Two-electron density-matrix bounds for the phosphonium ion (PH₄⁺) with P–H at 2 Å, (8e, 8o)

The model geometry is Td, with these bond lengths in Å: each P–H 1.40. From there P–H1, P–H2, P–H3 and P–H4 are set to 2 Å, the pieces moving rigidly. H is the Coulomb Hamiltonian of 8 electrons in the 8 natural orbitals of a ¹A₁ CASSCF/cc-pVDZ solution, with 5 inner orbitals (3 a₁, 1 b₁, 1 b₂) kept full. This finite model is defined by its integrals in double precision, and its lower bounds say nothing about the continuum.

Orbitals (C2v labels; main atomic weights):
1 (a₁): on P; P 3s 78%, H 1s 17%
2 (a₁): σ(P–H); P 3p 51%, H 1s 48%
3 (b₁): σ(P–H1, P–H2); P 3p 51%, H1/H2 1s 48%
4 (b₂): σ(P–H3, P–H4); P 3p 51%, H3/H4 1s 48%
5 (a₁): σ*(P–H); H 1s 82%, P 3s 17%
6 (a₁): σ*(P–H); H 1s 51%, P 3p 47%
7 (b₁): σ*(P–H1, P–H2); H1/H2 1s 51%, P 3p 47%
8 (b₂): σ*(P–H3, P–H4); H3/H4 1s 51%, P 3p 47%

The determinant Φ with occupations |22220000⟩ lies at −342.4765 hartree. E is H's lowest singlet eigenvalue, in millihartree (mEh) from there, and −E will be called the correlation energy. How closely does each positivity condition bound E, and what does it forbid?

Energy bounds are rounded outwards (lower ones down, upper ones up). The gaps and percentages that follow come from the printed numbers, and are rounded down where marked ≥.

⟨H⟩ is linear in the one- and two-electron density matrices (the moments), so its minimum under conditions that every state obeys is a lower bound, here certified in interval arithmetic. The minimizing moments are called the optimum. With annihilators a, occupations n = a†a and their total N, ⟨B†B⟩ ≥ 0 for any linear combination B of monomials aa (D), a†a† (Q) or a†a (G). For aaa (T1) or a†aa (T2), the three-electron terms cancel in ⟨B†B + BB†⟩ ≥ 0. The moments are spin-invariant, and obey the sum rules ⟨X(N − 8)⟩ = ⟨XS_z⟩ = 0 for X = 1 or a†a. So the 8 electrons form 10 singlet and 18 triplet pairs, as do the 8 holes. The 352 distinct moments fill blocks of these sizes.
operators | A₁ | A₂ | B₁ | B₂
D, Q, spin 0 | 16 | 4 | 8 | 8
D, Q, spin 1 | 8 | 4 | 8 | 8
G, spin 0 | 24 | 8 | 16 | 16
G, spin 1 | 24 | 8 | 16 | 16
T1, spin 1/2 | 52 | 32 | 42 | 42
T1, spin 3/2 | 12 | 16 | 14 | 14
T2, spin 1/2 | 160 | 96 | 128 | 128
T2, spin 3/2 | 64 | 48 | 56 | 56

H couples Φ by V = 76 mEh to a function with occupations |21121010⟩ that lies Δ = 687 above it, so those two alone reach about Δ/2 − √(V² + Δ²/4) = −8.3. Full CI (492 ¹A₁ functions) gives a state Ψ with the leading weights |22220000⟩ 0.812, |21121010⟩ 0.017, |21211001⟩ 0.017, |21120110⟩ 0.013, |21210101⟩ 0.013, |22020020⟩ 0.013 and occupations 1.962, 1.878, 1.878, 1.878, 0.154, 0.083, 0.083, 0.083. Ψ proves E ≤ −141.316 and is numerically exact, so a lower bound's gap to that is its own slack. Among cheaper upper bounds, CISD (51 functions) gives −123.7, CISDT (159 functions) gives −126.7 and CISDTQ (333 functions) gives −140.36.

In the ladder, Pauli caps each spin orbital at one electron. An eigenvalue is the least value of a condition's mean square over B with coefficients of norm 1, and the last column has those below −10⁻⁵ of the next two conditions, at each optimum.
conditions | E ≥ | gap | gap over −E | seconds | eigenvalues
D | −2291 | 2149.684 | 1521% | 0.08 | Q −1.5, G −3.1
D+Pauli | −1695 | 1553.684 | 1099% | 0.09 | Q −0.90, G −2.8
DQ | −608 | 466.684 | 330% | 0.2 | G −3.0, T1 −0.50
DG | −176.8 | 35.484 | 25% | 0.1 | Q −0.069, T1 −0.053
DQG | −166.8 | 25.484 | 18% | 0.2 | T1 −0.026, T2 −0.040
DQG+T1 | −148.78 | 7.464 | 5.3% | 0.6 | T2 −0.0052
DQG+T2 | −142.319 | 1.003 | 0.71% | 2.2 | T1 −0.00019
DQG+T1+T2 | −142.298 | 0.982 | 0.69% | 2.5 | –

D alone lets orbital 1 [on P] hold 3.41 electrons, and Pauli closes 28% of the D gap.

The D+Pauli optimum violates Q, for example on orbital 1 [on P]. For B = a†₁↑a†₁↓, B†B = (1−n₁↑)(1−n₁↓) = 1 − n₁↑ − n₁↓ + n₁↑n₁↓ has the mean 0.004 in Ψ, but −0.518 in that optimum. In all, Q closes 70% of the D+Pauli gap. Imposing this inequality alone gives E ≥ −1678, or 1.6% of the gain from Q.

The DQ optimum violates G, for example on orbitals 2 [σ(P–H)] and 6 [σ*(P–H)]. Take B₁ = a†₆↑a₂↓ and B₂ = a†₂↑a₆↓.
rounded mean of | Ψ | DQ
B₁†B₁ = n₂↓(1−n₆↑) = n₂↓ − n₂↓n₆↑ | 0.914 | −0.172
B₂†B₂ = (1−n₂↑)n₆↓ = n₆↓ − n₂↑n₆↓ | 0.017 | −0.172
B₁†B₂ = a†₂↓a₆↑a†₂↑a₆↓ = −a†₂↑a†₂↓a₆↓a₆↑ | 0.078 | 1.150
The last column's −0.172 for B₁ is already impossible, and the cross term makes it worse. For B = B₁ − B₂, ⟨B†B⟩ = −0.172 − 0.172 − 2×1.150 = −2.644, against 0.775 in Ψ. In all, G closes 95% of the DQ gap. Imposing this 2×2 block alone gives E ≥ −605, or 0.7% of the gain from G. All of G on these 2 orbitals gives E ≥ −598, or 2.3% of that gain.

The DG optimum violates Q, for example on orbitals 2 [σ(P–H)] and 5, 6 [σ*(P–H)]. Take B₁ = a†₆↑a†₆↓, B₂ = a†₅↑a†₅↓ and B₃ = a†₂↑a†₂↓.
rounded mean of | Ψ | DG
B₁†B₁ = (1−n₆↑)(1−n₆↓) = 1 − n₆↑ − n₆↓ + n₆↑n₆↓ | 0.929 | 0.930
B₂†B₂ = (1−n₅↑)(1−n₅↓) = 1 − n₅↑ − n₅↓ + n₅↑n₅↓ | 0.882 | 0.876
B₃†B₃ = (1−n₂↑)(1−n₂↓) = 1 − n₂↑ − n₂↓ + n₂↑n₂↓ | 0.024 | 0.022
B₁†B₂ = a₆↓a₆↑a†₅↑a†₅↓ = a†₅↑a†₅↓a₆↓a₆↑ | 0.016 | 0.019
B₁†B₃ = a₆↓a₆↑a†₂↑a†₂↓ = a†₂↑a†₂↓a₆↓a₆↑ | −0.078 | −0.135
B₂†B₃ = a₅↓a₅↑a†₂↑a†₂↓ = a†₂↑a†₂↓a₅↓a₅↑ | −0.099 | −0.120
For B = B₁ + B₂ + 6B₃, the last column gives ⟨B†B⟩ = 0.930 + 0.876 + 36×0.022 + 2×0.019 − 12×0.135 − 12×0.120 = −0.424, against 0.583 in Ψ. In all, Q closes 28% of the DG gap. Imposing this 3×3 block alone gains next to nothing. All of Q on these 3 orbitals gains next to nothing.

The DQG optimum violates T1, for example on orbitals 1 [on P], 2 [σ(P–H)], 5, 6 [σ*(P–H)] and 7 [σ*(P–H1, P–H2)]. Take B₁ = a₇↑a₅↑a₂↓ and B₂ = a₇↑a₆↑a₁↓ (braces are anticommutators).
rounded mean of | Ψ | DQG
{B₁†, B₁} = n₂↓n₅↑n₇↑ + (1−n₂↓)(1−n₅↑)(1−n₇↑) = 1 − n₂↓ − n₅↑ − n₇↑ + n₂↓n₅↑ + n₂↓n₇↑ + n₅↑n₇↑ | 0.0251 | 0.0230
{B₂†, B₂} = n₁↓n₆↑n₇↑ + (1−n₁↓)(1−n₆↑)(1−n₇↑) | 0.0103 | 0.0015
{B₁†, B₂} = [n₇↑ + (1−n₇↑)]a†₂↓a†₅↑a₆↑a₁↓ = a†₂↓a†₅↑a₆↑a₁↓ | 0.0079 | 0.0118
In the last column the cross term's size exceeds the Cauchy–Schwarz limit √(0.0230×0.0015) = 0.0059. For B = B₁ − 2B₂, ⟨B†B + BB†⟩ = 0.0230 + 4×0.0015 − 4×0.0118 = −0.0182, against 0.0347 in Ψ. In all, T1 closes 71% of the DQG gap. Imposing this 2×2 block alone gains next to nothing. All of T1 on these 5 orbitals gives E ≥ −166.3, or 2.8% of the gain from T1.

The DQG optimum violates T2, for example on orbitals 1 [on P] and 5 [σ*(P–H)]. For B = a†₁↓a₅↑a₁↑, {B†, B} = n₁↑(1−n₁↓)n₅↑ + (1−n₁↑)n₁↓(1−n₅↑) = n₁↓ − n₁↑n₁↓ + n₁↑n₅↑ − n₁↓n₅↑ has the mean 0.010 in Ψ, but −0.005 in that optimum. In all, T2 closes 96% of the DQG gap. Imposing this inequality alone gives E ≥ −166.5, or 1.2% of the gain from T2. All of T2 on these 2 orbitals gives E ≥ −166.4, or 1.6% of that gain.

The DQG+T1 optimum violates T2, for example on orbitals 1 [on P], 5, 6 [σ*(P–H)], 7 [σ*(P–H1, P–H2)] and 8 [σ*(P–H3, P–H4)]. Take B₁ = a†₆↓a₆↑a₅↑, B₂ = a†₈↓a₈↑a₅↑, B₃ = a†₇↓a₇↑a₅↑ and B₄ = a†₁↓a₅↑a₁↑.
rounded mean of | Ψ | DQG+T1
{B₁†, B₁} = n₅↑n₆↑(1−n₆↓) + (1−n₅↑)(1−n₆↑)n₆↓ = n₆↓ + n₅↑n₆↑ − n₅↑n₆↓ − n₆↑n₆↓ | 0.01649 | 0.01735
{B₂†, B₂} = n₅↑n₈↑(1−n₈↓) + (1−n₅↑)(1−n₈↑)n₈↓ | 0.00961 | 0.01018
{B₃†, B₃} = n₅↑n₇↑(1−n₇↓) + (1−n₅↑)(1−n₇↑)n₇↓ | 0.00961 | 0.01018
{B₄†, B₄} = n₁↑(1−n₁↓)n₅↑ + (1−n₁↑)n₁↓(1−n₅↑) | 0.00981 | 0.00697
{B₁†, B₂} = [n₅↑ + (1−n₅↑)]a†₆↑a†₈↓a₈↑a₆↓ = a†₆↑a†₈↓a₈↑a₆↓ | −0.00772 | −0.00831
{B₁†, B₃} = [n₅↑ + (1−n₅↑)]a†₆↑a†₇↓a₇↑a₆↓ = a†₆↑a†₇↓a₇↑a₆↓ | −0.00772 | −0.00831
{B₁†, B₄} = −[n₅↑ + (1−n₅↑)]a†₁↓a†₆↑a₆↓a₁↑ = −a†₁↓a†₆↑a₆↓a₁↑ | −0.00112 | −0.00197
{B₂†, B₃} = [n₅↑ + (1−n₅↑)]a†₇↓a†₈↑a₈↓a₇↑ = a†₇↓a†₈↑a₈↓a₇↑ | −0.00084 | −0.00114
{B₂†, B₄} = −[n₅↑ + (1−n₅↑)]a†₁↓a†₈↑a₈↓a₁↑ = −a†₁↓a†₈↑a₈↓a₁↑ | −0.00112 | −0.00197
{B₃†, B₄} = −[n₅↑ + (1−n₅↑)]a†₁↓a†₇↑a₇↓a₁↑ = −a†₁↓a†₇↑a₇↓a₁↑ | −0.00112 | −0.00197
For B = B₁ + B₂ + B₃ + B₄, the last column gives ⟨B†B + BB†⟩ = 0.01735 + 0.01018 + 0.01018 + 0.00697 − 2×0.00831 − 2×0.00831 − 2×0.00197 − 2×0.00114 − 2×0.00197 − 2×0.00197 = −0.00266, against 0.00624 in Ψ. In all, T2 closes 87% of the DQG+T1 gap. Imposing this 4×4 block alone gives E ≥ −148.71, or 1.1% of the gain from T2. All of T2 on these 5 orbitals gives E ≥ −148.52, or 4.0% of that gain.

The optima's moments, here and above, are uncertified. In this selection, n with no arrow counts both spins, and S is an orbital's spin.
rounded mean of | Ψ | DQG+T1+T2 | DQG+T1 | DQG | DQ
n₁ | 1.962 | 1.960 | 1.957 | 1.928 | 1.000
n₂, n₃, n₄ | 1.878 | 1.876 | 1.869 | 1.869 | 1.000
n₅ | 0.154 | 0.157 | 0.168 | 0.169 | 1.000
n₆, n₇, n₈ | 0.083 | 0.085 | 0.089 | 0.099 | 1.000
a†₇↑a†₇↓a₃↓a₃↑ | −0.118 | −0.119 | −0.127 | −0.132 | −0.832
a†₅↑a†₅↓a₂↓a₂↑ | −0.099 | −0.099 | −0.106 | −0.118 | 0.736
a†₆↑a†₆↓a₂↓a₂↑ | −0.078 | −0.080 | −0.091 | −0.116 | −1.150
S₂·S₃ | −0.024 | −0.024 | −0.022 | −0.023 | 0.055
S₅·S₆ | −0.019 | −0.020 | −0.017 | −0.020 | −0.007

So −142.298 ≤ E ≤ −141.316. CISD provably holds at least 123.7/166.8 ≥ 74.1% of the correlation energy by DQG, and 123.7/142.298 ≥ 86.9% by DQG+T1+T2.